Building a superpotential for a string-breaking potential for charmonium, one function at a time

In the continuum in three dimensions, H = −0.625∇² + V(r), in GeV and GeV⁻¹, for two quarks of mass 1.6, with V(r) = −0.5/r + 2(1 − e^(−0.1r)). Bound the lowest level E with ℓ = 2 and with ℓ = 4 by factorizing H. Errors are relative to the binding energy below V(∞) = 2.

Bounds are rounded outwards (lower ones down, upper ones up). Errors come from the printed numbers, unless stated otherwise; those marked "under" are worst cases, rounded up.

For ℓ = 2 and any φ(r), let A = d/dr − 3/r + φ. On reduced radial functions H = 0.625A†A + L, where L = V + 0.625(φ′ + 6φ/r − φ²), so E ≥ inf L (Barta), as A†A ≥ 0. If the solution of Au = 0 has a finite norm and energy, it gives the upper bound ⟨L⟩. Maximizing inf L is a convex problem. Of 27 candidate terms, each step adds the one that does best and can be rounded and proved in interval arithmetic, with near ties going to the shorter formula. A few of the others, picked by rank, are compared with it, using unrounded and uncertified optima. The tables give each step's bounds, L at a few radii, and the time to round and prove the lower bound. Errors are measured from the middle of the node count's interval.

1. Alone, a constant leaves an error of 5.4%. Using 1/(20 + r) instead would make it 1.3 times as large, and using e^(−0.05r) instead would make it 1.4 times as large. With φ = 0.7, L = 2.125/r + 1.69375 − 2e^(−0.1r) ≥ 0.884, tightest at r ≈ 4.0. Here u = r³ exp(−0.7r).
2. Adding e^(−0.2r) removes 96% of the error. That gain would be 95% as large with r e^(−0.05r), 89% with r/√(25 + r²) and under 1% with 1/r. With φ = 1.14 − 0.997e^(−0.2r), L = 3.775/r + 1.18775 − 2e^(−0.1r) − 3.73875e^(−0.2r)/r + 1.54535e^(−0.2r) − 0.621255625e^(−0.4r) ≥ 0.939, tightest at r ≈ 4.9. Here u = r³ exp(−1.14r − 4.985e^(−0.2r)).
3. Adding r/√(25 + r²) removes 79% of the error. That gain would be 99.9% as large with r e^(−0.05r), 77% with e^(−0.5r) and 50% with 1/r. With φ = 1.5 − 1.354e^(−0.2r) − 0.3195r/√(25 + r²), L = 5.125/r + 0.59375 − 2e^(−0.1r) − 5.0775e^(−0.2r)/r + 2.708e^(−0.2r) − 1.3978125/√(25 + r²) + 0.5990625r/√(25 + r²) − 1.1458225e^(−0.4r) − 0.54075375r e^(−0.2r)/√(25 + r²) − 0.06380015625r²/(25 + r²) + 0.1996875r²/(25 + r²)^(3/2) ≥ 0.94061, tightest at r ≈ 2.9 and 5.7.
4. Adding r e^(−r) removes 69% of the error. That gain would be 81% as large with r e^(−0.25r²). With φ = 1.95 − 1.725e^(−0.2r) − 0.7552r/√(25 + r²) − 0.1494r e^(−r), φ′ = 0.345e^(−0.2r) − 18.88/(25 + r²)^(3/2) + 0.1494(r − 1)e^(−r) and L ≥ 0.9409, tightest at r ≈ 3.8 and 6.3.
5. Adding r e^(−0.04r²) removes 74% of the error. That gain would be 36% as large with r/√(400 + r²). With φ = 2.32 − 2.16e^(−0.2r) − 1.0958r/√(25 + r²) − 0.07258r e^(−r) + 0.01549r e^(−0.04r²), φ′ = 0.432e^(−0.2r) − 27.395/(25 + r²)^(3/2) + 0.07258(r − 1)e^(−r) + 0.0006196(25 − 2r²)e^(−0.04r²) and L ≥ 0.940998, tightest at r ≈ 1.4, 3.8 and 6.1.

A validated node count gives 0.94103263 < E < 0.94103265.
step | lower | error | upper | error | L(2) | L(3.1) | L(4.5) | L(6) | L(9) | time
1 | 0.884 | 5.4% | 0.956 | 1.4% | 1.119 | 0.912 | 0.891 | 0.950 | 1.117 | 8 ms
2 | 0.939 | 0.19% | 0.941072 | 0.0037% | 0.9414 | 0.9413 | 0.9392 | 0.9407 | 0.9639 | 30 ms
3 | 0.94061 | 0.040% | 0.9410364 | 0.00036% | 0.94200 | 0.94065 | 0.94084 | 0.94065 | 0.94896 | 70 ms
4 | 0.9409 | 0.013% | 0.94103340 | 0.000072% | 0.94092 | 0.94098 | 0.94094 | 0.94091 | 0.94411 | 0.1 s
5 | 0.940998 | 0.0033% | 0.941032657 | under 3×10⁻⁶% | 0.941260 | 0.941046 | 0.941011 | 0.941001 | 0.941119 | 0.2 s

Refitting without one term multiplies the final unrounded error by 22 (a constant), 18 (e^(−0.2r)), 11 (r/√(25 + r²)), 8.6 (r e^(−r)) and 4.0 (r e^(−0.04r²)). At step 5 the dual optimum (uncertified), the lowest-energy distribution that these terms can't rule out, puts probabilities 0.027, 0.609, 0.349 and 0.015 at r ≈ 1.40, 3.67, 6.25 and 7.88. Its ⟨r⟩ ≈ 4.57 and ⟨V⟩ ≈ 0.600 compare with the true 4.58 and 0.600.

For ℓ = 4, L = V + 0.625(φ′ + 10φ/r − φ²).

1. Alone, a constant leaves an error of 5.1%. Using 1/(20 + r) instead would make it 1.5 times as large, and using e^(−0.05r) instead would make it 1.7 times as large. With φ = 0.8, L = 4.5/r + 1.6 − 2e^(−0.1r) ≥ 1.248, tightest at r ≈ 6.6. Here u = r⁵ exp(−0.8r).
2. Adding r e^(−0.05r) removes 97% of the error. That gain would be 99% as large with r e^(−0.0025r²). With φ = 0.216 + 0.1155r e^(−0.05r), L = 0.85/r + 1.97084 + 0.7940625e^(−0.05r) − 0.034794375r e^(−0.05r) − 2e^(−0.1r) − 0.00833765625r²e^(−0.1r) ≥ 1.28371, tightest at r ≈ 5.7. Here u = r⁵ exp(−0.216r + 46.2e^(−0.05r) + 2.31r e^(−0.05r)).
3. Adding 1/(5 + r) removes 91% of the error. That gain would be 99% as large with r/(25 + r²). With φ = 0.692 + 0.0704r e^(−0.05r) − 3.0585/(5 + r), L = 3.825/r + 1.70071 + 0.484e^(−0.05r) − 0.063096r e^(−0.05r) − 2e^(−0.1r) − 0.0030976r²e^(−0.1r) − 19.115625/(r(5 + r)) + 2.6456025/(5 + r) + 0.269148r e^(−0.05r)/(5 + r) − 3.93495140625/(5 + r)² ≥ 1.284593, tightest at r ≈ 5.6 and 9.1.

A validated node count gives 1.284679298 < E < 1.284679299.
step | lower | error | upper | error | L(3) | L(5.2) | L(6.8) | L(8.7) | L(10) | time
1 | 1.248 | 5.1% | 1.2934 | 1.2% | 1.618 | 1.276 | 1.249 | 1.279 | 1.314 | 7 ms
2 | 1.28371 | 0.14% | 1.284694 | 0.0021% | 1.3106 | 1.28398 | 1.28407 | 1.28428 | 1.28394 | 30 ms
3 | 1.284593 | 0.012% | 1.28467944 | 0.000020% | 1.28669 | 1.284606 | 1.284631 | 1.284600 | 1.284639 | 80 ms

At step 2 the dual optimum (uncertified), the lowest-energy distribution that these terms can't rule out, puts probabilities 0.752 and 0.248 at r ≈ 5.74 and 10.8. Its ⟨r⟩ ≈ 6.99 and ⟨V⟩ ≈ 0.907 compare with the true 6.94 and 0.909.

These factorizations alone put the excitation energy between 0.34356 and 0.34369.